Two electrons in LiH₆⁷⁺, with neighbouring nuclei 0.4 bohr apart

Nuclei of charges 3, 1, 1, 1, 1, 1 and 1 are fixed with the last six 0.4 bohr from the first, along ±x, ±y and ±z. In atomic units and in the continuum, an electron has h = −∇²/2 − Σ Zₖ/rₖ. Bound the lowest level E of H = h₁ + h₂ + 1/r₁₂.

Final and intermediate bounds are rounded outwards (lower ones down, upper ones up). Gaps come from the printed bounds.

1. The united atom. Sharing the kinetic energy and the repulsion as 1/3, 1/9, 1/9, 1/9, 1/9, 1/9, 1/9 makes H an average of ions of charge 9. Their bare ground state has ⟨r₁₂⟩ = 35/144, so Bazley's projection gives E ≥ −81 + min(144/35, 243/8) = −2691/35 ≥ −76.89.

2. The two lowest levels e₁ and e₂ of h. With K = (κ² − ∇²)/2, each 1/rₖ is K/κ on e^(−κrₖ) and at most K/(2κ) on its K-orthogonal complement (Coulomb Sturmians). In K's inner product their normalized overlap is S = (1 + κd)e^(−κd) at distance d. So h's nth level is at least −κ²/2 if Σ Zₖ + λₙ ≤ 2κ, where λₙ is the nth largest eigenvalue of SₖₗZₗ.
At κ = 6.34, S is at most 0.2800 (d = 0.4), 0.1271 (d = 0.4√2) and 0.0381 (d = 0.8), and λ₁ is at most the largest row sum with the weights 1, 0.4, 0.4, 0.4, 0.4, 0.4, 0.4:
nucleus 1: 3 + 2.4·0.2800 = 3.672
nuclei 2, 3, 4, 5, 6 and 7: 1 + (3·0.2800 + 1.6·0.1271 + 0.4·0.0381)/0.4 ≤ 3.647
As 9 + 3.672 ≤ 2·6.34, e₁ ≥ −6.34²/2 ≥ −20.10.
At κ = 5.42, S, rounded up by less than 0.001, is 0.363, 0.190 and 0.070, and by interlacing λ₂ is at most the largest absolute row sum after removing nucleus 1:
nuclei 2, 3, 4, 5, 6 and 7: 1 + 4·0.190 + 0.070 = 1.83
As 9 + 1.83 ≤ 2·5.42, e₂ ≥ −14.69. Without repulsion, E ≥ −2·20.10 = −40.2.

3. Projecting on the unknown orbital. With Δ = e₂ − e₁, the dipole sum rule limits each coordinate's variance in h's ground state to 1/(2Δ), so ⟨r₁₂⟩ ≤ √(3/Δ) for two electrons in it. Bazley's bound 2e₁ + min(√(Δ/3), Δ) rises with both levels, so their lower bounds may stand in.
E ≥ −2·20.10 + min(√(5.41/3), 5.41) ≥ −38.86.

4. A trial state. Put both electrons in (2 + s)e^(−s) at nucleus 1, with s = 5.2r. Its kinetic energy is (7/26)·5.2², its self-repulsion is (20405/43264)·5.2, and its potential is 5.2·v(s), with v = 1/s − (1/s + 33/26 + 7s/13 + s²/13)e^(−2s).
Charge 3 at the centre: v = 19/26.
Charge 6 at distance 0.4: s = 2.08 and v ≥ 0.43078.
So E ≤ (7/13)·5.2² − 10.4·(3·(19/26) + 6·0.43078) + (20405/43264)·5.2 ≤ −32.66.

Result: −38.86 ≤ E ≤ −32.66. Relative to the trial state's total binding, 32.66, the gaps are 135% (united atom), 23.1% (no repulsion) and 19.0% (sum rule). A Gaussian basis gives e₁ ≈ −17.67 and e₂ ≈ −8.83 (uncertified), with which step 3 would give −33.62.

Second case. Nuclei of charges 3, 1, 1, 1, 1, 1 and 1 are fixed with the last six 0.8 bohr from the first, along ±x, ±y and ±z.

1. The united atom. As in the last case.

2. The two lowest levels e₁ and e₂ of h.
At κ = 6.02, S is at most 0.0472 (d = 0.8), 0.0087 (d = 0.8√2) and 0.0007 (d = 1.6), and λ₁ is at most the largest row sum with the weights 1, 0.071, 0.071, 0.071, 0.071, 0.071, 0.071:
nucleus 1: 3 + 0.426·0.0472 ≤ 3.021
nuclei 2, 3, 4, 5, 6 and 7: 1 + (3·0.0472 + 0.284·0.0087 + 0.071·0.0007)/0.071 ≤ 3.030
As 9 + 3.030 ≤ 2·6.02, e₁ ≥ −6.02²/2 ≥ −18.13.
At κ = 5.05, S, rounded up by less than 0.001, is 0.089, 0.023 and 0.003, and by interlacing λ₂ is at most the largest absolute row sum after removing nucleus 1:
nuclei 2, 3, 4, 5, 6 and 7: 1 + 4·0.023 + 0.003 = 1.095
As 9 + 1.095 ≤ 2·5.05, e₂ ≥ −12.76. Without repulsion, E ≥ −2·18.13 = −36.26.

3. Projecting on the unknown orbital.
E ≥ −2·18.13 + min(√(5.37/3), 5.37) ≥ −34.93.

4. A trial state. Put both electrons in e^(−s) at nucleus 1, with s = 3r. Its kinetic energy is (1/2)·3², its self-repulsion is (5/8)·3, and its potential is 3·v(s), with v = 1/s − (1/s + 1)e^(−2s).
Charge 3 at the centre: v = 1.
Charge 6 at distance 0.8: s = 2.4 and v ≥ 0.40500.
So E ≤ 3² − 6·(3 + 6·0.40500) + (5/8)·3 ≤ −21.70.

Result: −34.93 ≤ E ≤ −21.70. Relative to the trial state's total binding, 21.70, the gaps are 254% (united atom), 67.1% (no repulsion) and 61.0% (sum rule). A Gaussian basis gives e₁ ≈ −11.87 and e₂ ≈ −6.87 (uncertified), with which step 3 would give −22.45.